Three polarized electrons on a sphere around a monopole

Three polarized electrons move on a continuous sphere of radius R = 5 bohr, pierced evenly by eight flux quanta (all Landau levels, no Zeeman term). In units of R and ħ²/mR², and with kinetic momenta π, H = Σ½πᵢ² + ΣV over three pairs, with V = 5/r along the chord r. E is the lowest level with L = 1.

Bounds are rounded outwards (lower ones down, upper ones up). Gaps come from the printed numbers.

Shells l = 4, 5, 6, 7, … have energies 2, 7, 13, 20, … This symmetry first occurs in the configuration (4)³, and has 1, 1, 2, 2, 3, 1, 2, … multiplets at kinetic energies 6, 11, 16, 17, 22, 24, 27, … So r ≤ 2 gives E ≥ 6 + 3 × 2.5 = 13.5.

In Legendre polynomials 1/r = ΣPₖ and r = 4/3 − (4/5)P₁ − (4/21)P₂ − (4/45)P₃ − (4/77)P₄ − … By exchange symmetry and angular momentum J, that state and the first of some other symmetries have these numbers of pairs.
pair | J | ⟨1/r⟩ = ⟨P₀⟩ + ⟨P₁⟩ + … | ⟨r⟩ | L = 1 | L = 4 | L = 5 | L = 6
(4)², antisymmetric | 1 | 1 − 19/25 + 119/275 − 49/275 + 7/143 + … = 228/425 | 3024/1615 | 0 | 11/30 | 13/15 | 0
(4)², antisymmetric | 3 | 1 − 14/25 + 334/3025 + 191/3025 − 73/1573 + … ≈ 0.57654 | 1.7568 | 14/9 | 686/495 | 14/55 | 4/11
(4)², antisymmetric | 5 | 1 − 1/5 − 133/605 + 49/605 + 581/20449 + … ≈ 0.67882 | 1.5269 | 13/9 | 5/18 | 10/13 | 25/13
(4)², antisymmetric | 7 | 1 + 8/25 − 392/3025 − 392/3025 − 784/20449 + … ≈ 1.0171 | 1.1157 | 0 | 32/33 | 476/429 | 102/143
For L = 1, first order is 6 + 5 × (0.8968 + 0.9805), so E ≤ 15.387. Bazley's V ≥ Π(ΠV⁻¹Π)⁻¹Π, with Π projecting on this configuration, puts 1/⟨r⟩ for ⟨1/r⟩, giving 6 + 5 × (0.8854 + 0.9460) ≈ 15.157, but the untouched levels start at 11, so only that much is proved.

Projecting V + c on all products under a kinetic cut leaves the others above cut − 3c. For example 1/(V + 11.8) ≈ 0.0621 − 0.0128P₁ − 0.00850P₂ − 0.00608P₃ − … Against Rayleigh–Ritz there, relative to the Coulomb shift 9.34:
cut | multiplets | c | lower | upper | gap | time
17 | 4 | 0.5 | 15.333 | 15.349 | 0.17% | 80 ms
27 | 10 | 3.8 | 15.3404 | 15.3427 | 0.025% | 0.23 s
37 | 23 | 7.2 | 15.34163 | 15.34197 | 0.0036% | 0.97 s
51 | 47 | 11.8 | 15.341806 | 15.341885 | 0.00085% | 18 s (with set-up for all rows)
At the last cut c = 0 would give 15.341677. Altogether 15.341806 ≤ E ≤ 15.341885. In the trial state's main configurations, the projected (and trial) state has weight 0.995 (0.995) in (4)³, 0.003 (0.003) in (4)²(5) and 0.002 (0.002) in (4)(5)², and its pairs average P₁ ≈ −0.397 (−0.397), P₂ ≈ −0.057 (−0.057) and P₃ ≈ 0.094 (0.094).

The same method encloses those other symmetries' lowest levels.
symmetry | first in | first order | lowest level | against E
L = 4 | (4)³ | 6 + 5 × (0.1967 + 0.7990 + 0.1886 + 0.9863) ≈ 16.853 | [16.4089, 16.4126] | 1.067015 to 1.070794 above
L = 5 | (4)³ | 6 + 5 × (0.4649 + 0.1468 + 0.5222 + 1.1285) ≈ 17.312 | [16.8212, 16.8253] | 1.479315 to 1.483494 above
L = 6 | (4)³ | 6 + 5 × (0.2097 + 1.3054 + 0.7255) ≈ 17.203 | [16.7311, 16.7333] | 1.389215 to 1.391494 above